Is there a bond in the 10mπu state of He₂³⁺?

An electron in ℝ³ has H = −½Δ − 2/r_A − 2/r_B in atomic units, with A and B fixed R apart. In ξ = (r_A+r_B)/R and η = (r_B−r_A)/R, the level that becomes 10m in the united atom, 10mπu, has axial angular momentum m = 1, no node in ξ and 8 nodes in η. With its energy E(R), does W = E + 4/R have a well, or dip under its limit at infinite R?

Bounds are rounded outwards (lower ones down, upper ones up), with the well's depth rounded down and distances after "good to" up. The percentage comes from the printed numbers.

At large R, 10mπu becomes the symmetric pair of n = 6 parabolic states with n₁ = 0, n₂ = 4, at −1/18. There W ≈ −1/18 + 2/R − 36/R² − 549/R³ (uncertified), which repels at long range through the charges 2 and 1 of the fragments.

With E = −2p²/R², 2r_Ar_B(H−E) is the sum of X = −∂(ξ²−1)∂ + 1/(ξ²−1) + p²(ξ²−1) − 4Rξ on ξ > 1 and Y = −∂(1−η²)∂ + 1/(1−η²) + p²(1−η²) on |η| < 1. X's lowest eigenvalue α and Y's ninth β grow with p and cancel at the level, so 10mπu lies above a trial energy exactly when α + β > 0 there. On Laguerre and Legendre series, X and Y are diagonal plus a sum of squares. Dropping the squares beyond a cut gives exact floors under α and β, and zeroing the coefficients beyond it gives ceilings.
An uncertified scan of the curve suggests three distances, and their energies the trial value W = −0.0395, where p² = 2R + 0.01975R²:
R = 40, p² ≈ 111.60: α ≥ −134 and β ≥ 150, so α + β ≥ 16.
R = 60, p² ≈ 191.10: α ≤ −202.4 and β ≤ 202.2, so α + β ≤ −0.2.
R = 80, p² ≈ 286.40: α ≥ −271.6 and β ≥ 272.6, so α + β ≥ 1.
So W is under −0.0395 at 60 but above it at 40 and 80, and has a minimum between. Shorter cuts at N Laguerre and L Legendre terms of the right parity show how many that takes:
N | L | W(40) ≥ | W(60) ≤ | W(80) ≥ | well? | time
2 | 6 | −0.03311 | −0.03492 | −0.10353 | undecided | 9 ms
2 | 7 | −0.02519 | −0.03858 | −0.06488 | undecided | 9 ms
3 | 8 | −0.01574 | −0.03955 | −0.04266 | undecided | 9 ms
3 | 9 | −0.01573 | −0.03965 | −0.04016 | undecided | 10 ms
3 | 10 | −0.01573 | −0.03965 | −0.03918 | yes | 9 ms
4 | 11 | −0.01548 | −0.03965 | −0.03909 | yes | 10 ms

Closer triples narrow it. W(64) is at least 8.5×10⁻⁵ under W(62) and 2.4×10⁻⁵ under W(66). W(64.4) is at least 7.9×10⁻⁷ under W(64.2) and 2.1×10⁻⁷ under W(64.6). W(64.46) is at least 2.9×10⁻⁹ under W(64.44) and 7.0×10⁻⁹ under W(64.48). So a minimum lies within 0.02 of 64.46, where W ≤ −0.039988.

Here are more enclosures along 10mπu. The kinetic energy T, and W's slope, which the virial theorem gives as −(W+T)/R from unrounded values, are uncertified.
R | E | W + 1/18 | T | slope
39 | [−0.1151, −0.1150] | [0.0430, 0.0432] | 0.135 | −0.0031
52 | [−0.11295, −0.11294] | [0.01952, 0.01954] | 0.0787 | −0.00082
64 | [−0.10249, −0.10248] | [0.01556, 0.01558] | 0.0408 | −1.2×10⁻⁵
82.7 | [−0.08742, −0.08741] | [0.01650, 0.01652] | 0.0390 | 2×10⁻⁷
100 | [−0.08008, −0.08007] | [0.01547, 0.01549] | 0.0490 | −8.9×10⁻⁵
160 | [−0.06964, −0.06963] | [0.01091, 0.01093] | 0.0537 | −5.7×10⁻⁵

To cover the gaps between these points, note that the product RE falls as R grows, with slope −T. So a floor under E at R keeps W ≥ −0.0408 inwards as far as (RE + 4)/(−0.0408):
E(82.7) ≥ −0.0875 gives RW ≥ −3.23625, good to 79.4.
E(79.4) ≥ −0.0895 gives RW ≥ −3.1063, good to 76.2.
E(76.2) ≥ −0.0918 gives RW ≥ −2.99516, good to 73.5.
E(73.5) ≥ −0.0939 gives RW ≥ −2.90165, good to 71.2.
E(71.2) ≥ −0.0959 gives RW ≥ −2.82808, good to 69.4.
E(69.4) ≥ −0.0975 gives RW ≥ −2.7665, good to 67.9.
E(67.9) ≥ −0.09879 gives RW ≥ −2.707841, good to 66.4.
E(66.4) ≥ −0.10019 gives RW ≥ −2.652616, good to 65.1.
E(65.1) ≥ −0.10143 gives RW ≥ −2.603093, good to 63.9.
E(63.9) ≥ −0.10259 gives RW ≥ −2.555501, good to 62.7.
In all, 19 steps reach 0, the shortest 1.2 long at R = 65.1. W ≥ −0.04015 takes 45 steps (0.3 s). W ≥ −0.04001 takes 125 steps (0.8 s).

So the least W for R ≤ 82.7 is in [−0.04001, −0.039988], a gap of 2.3% of the depth 0.000939 that comes next. Leaving the well outwards costs at least 0.000939 hartree, as W(82.7) ≥ −0.039049. Its bottom is at least 0.015 above −1/18, so this well is only metastable.